Bounds on the charge dispersion of a superconducting island with Josephson energy −12 cos φ + 25 cos 2φ − 20 cos 3φ

A superconducting island has H = 4(n − g)² + V in units of its charging energy e²/2C, with V = −12 cos φ + 25 cos 2φ − 20 cos 3φ. The phase φ has period 2π, and n = −i d/dφ counts Cooper pairs, with no cut-off. The offset charge is g. V has local minima of −32.8 at φ ≈ ±1.86; a local minimum of −7.00 at φ = 0; local maxima of 5.66 at φ ≈ ±0.793; a local maximum of 57.0 at φ = π. Bound the charge dispersion, Δ, which is the ground energy at g = ½ minus that at g = 0.

Bounds, including derived ones, are rounded outwards (lower ones down, upper ones up). The relative width of Δ's interval comes from the printed numbers.

Gauging g away makes ψ periodic at g = 0 and antiperiodic at g = ½. Let E₀ be the lowest periodic level, and E₊ and E₋ the lowest even and odd antiperiodic ones, so that Δ = min(E₊, E₋) − E₀. In z = cos φ, V = −80z³ + 50z² + 48z − 25. Each of these states has the sign of a known function G, so μₜ = ∫zᵗ Gψ dφ are moments of a positive measure (Handy and Bessis). Write (H − E)Gh = GR, with primes for d/dz. Then ∫GRψ = 0 for h = zᵗ is their recursion, and their Hankel minors are nonnegative.
For E₀, with G = 1 and μ₀ = 1:
  R = (4z² − 4)h″ + 4zh′ + (−80z³ + 50z² + 48z − 25 − E)h
  −80μₜ₊₃ + 50μₜ₊₂ + 48μₜ₊₁ + [(2t + 5)(2t − 5) − E]μₜ − 4t(t − 1)μₜ₋₂ = 0
  μ₃ = (−25 − E + 48μ₁ + 50μ₂)/80
  μ₄ = (−125 − 5E + 72μ₁ − 8Eμ₁ + 634μ₂)/640
  μ₅ = (−10485 − 317E + 11016μ₁ − 200Eμ₁ + 22570μ₂ − 320Eμ₂)/25600
  μ₂μ₄ − μ₃² = (−625 − 50E − E² + 2400μ₁ + 96Eμ₁ + 1250μ₂ + 50Eμ₂ − 2304μ₁² − 4080μ₁μ₂ − 80Eμ₁μ₂ + 3840μ₂²)/6400 ≥ 0
For E₊, with G = cos(φ/2) and μ₀ = 1:
  R = (4z² − 4)h″ + (8z − 4)h′ + (−80z³ + 50z² + 48z − 24 − E)h
  −80μₜ₊₃ + 50μₜ₊₂ + 48μₜ₊₁ + [4(t + 3)(t − 2) − E]μₜ − 4tμₜ₋₁ − 4t(t − 1)μₜ₋₂ = 0
  μ₃ = (−24 − E + 48μ₁ + 50μ₂)/80
  μ₄ = (−152 − 5E + 112μ₁ − 8Eμ₁ + 634μ₂)/640
  μ₅ = (−10968 − 317E + 9456μ₁ − 200Eμ₁ + 25450μ₂ − 320Eμ₂)/25600
  μ₂μ₄ − μ₃² = (−576 − 48E − E² + 2304μ₁ + 96Eμ₁ + 880μ₂ + 50Eμ₂ − 2304μ₁² − 3680μ₁μ₂ − 80Eμ₁μ₂ + 3840μ₂²)/6400 ≥ 0
For E₋, with G = sin(φ/2) and μ₀ = 1:
  R = (4z² − 4)h″ + (8z + 4)h′ + (−80z³ + 50z² + 48z − 24 − E)h
  −80μₜ₊₃ + 50μₜ₊₂ + 48μₜ₊₁ + [4(t + 3)(t − 2) − E]μₜ + 4tμₜ₋₁ − 4t(t − 1)μₜ₋₂ = 0
  μ₃ = (−24 − E + 48μ₁ + 50μ₂)/80
  μ₄ = (−88 − 5E + 112μ₁ − 8Eμ₁ + 634μ₂)/640
  μ₅ = (−9368 − 317E + 14576μ₁ − 200Eμ₁ + 25450μ₂ − 320Eμ₂)/25600
  μ₂μ₄ − μ₃² = (−576 − 48E − E² + 2304μ₁ + 96Eμ₁ + 1520μ₂ + 50Eμ₂ − 2304μ₁² − 3680μ₁μ₂ − 80Eμ₁μ₂ + 3840μ₂²)/6400 ≥ 0

An h with R > 0 contradicts this, and so excludes E. For G = 1 and E = −13.5,
  h = −z⁷ − 0.6z⁶ + 4z⁵ − 0.4z⁴ − 5.3z³ + 3.2z² + 2.33z − 2.26
  h′ = −7z⁶ − 3.6z⁵ + 20z⁴ − 1.6z³ − 15.9z² + 6.4z + 2.33
  h″ = −42z⁵ − 18z⁴ + 80z³ − 4.8z² − 31.8z + 6.4
  R = 80z¹⁰ − 2z⁹ − 398z⁸ + 18.7z⁷ + 516.5z⁶ − 18.2z⁵ − 229.8z⁴ + 1.05z³ + 32.44z² + 1.245z + 0.39
R is positive for −1 < z < 1, with minimum 0.076 at z ≈ −0.576. Here h < 0, so the local energy E + R/h is below E, and E₀ < −13.5.
For G = cos(φ/2) and E = −15,
  h = −z⁷ + 100z⁶ − 140z⁵ − 140z⁴ + 340z³ − 70z² − 226z + 154
  h′ = −7z⁶ + 600z⁵ − 700z⁴ − 560z³ + 1020z² − 140z − 226
  h″ = −42z⁵ + 3000z⁴ − 2800z³ − 1680z² + 2040z − 140
  R = 80z¹⁰ − 8050z⁹ + 16152z⁸ + 8785z⁷ − 24992z⁶ − 1892z⁵ + 11760z⁴ − 280z³ − 1558z² + 18z + 78
R is positive for −1 < z < 1, with minimum 5.6 at z ≈ 0.919. As h > 0 too, the local energy E + R/h exceeds E, and E₊ > −15 (Barta).
The table has the best bounds found as more moments are used, each with an exactly checked h. Diagonalization guides the search for E.

moments up to | E₀ | E₊ | E₋ | Δ | seconds
z⁴ | [−32.1, 7.4] | [−27.6, 7.6] | [−29.7, 12.2] | ≤ 39.7 | 0.08
z⁶ | [−22.4, 3.0] | [−19.9, −3.3] | [−23.0, 1.4] | ≤ 19.1 | 0.08
z⁸ | [−16.3, −12.3] | [−17.1, −11.4] | [−15.8, −12.6] | ≤ 3.7 | 0.09
z¹⁰ | [−15.2, −13.7] | [−14.84, −13.8] | [−14.58, −14.17] | ≤ 1.03 | 0.1
z¹² | [−14.60, −14.39] | [−14.468, −14.421] | [−14.47, −14.358] | ≤ 0.179 | 0.1
z¹⁶ | [−14.49689, −14.49634] | [−14.44028, −14.43956] | [−14.40474, −14.40453] | [0.05606, 0.05733] | 0.2
z²⁰ | [−14.4966165, −14.4966126] | [−14.43994476, −14.43994437] | [−14.4046354, −14.4046334] | [0.05666784, 0.05667213] | 0.3

The last interval for Δ has a width of 7.6×10⁻⁵ times its midpoint. At g = ½ the ground state is even about φ = 0 in this gauge, and the first excitation energy lies in [0.03530897, 0.03531136].

The same method gives Δ as the capacitance is scaled, with V and the unit of energy kept.

factor | Δ
0.5 | [0.45982, 0.46002]
1 | [0.05666784, 0.05667213]
2 | [0.002211906, 0.002212006]
3 | [0.0001242836, 0.0001242905]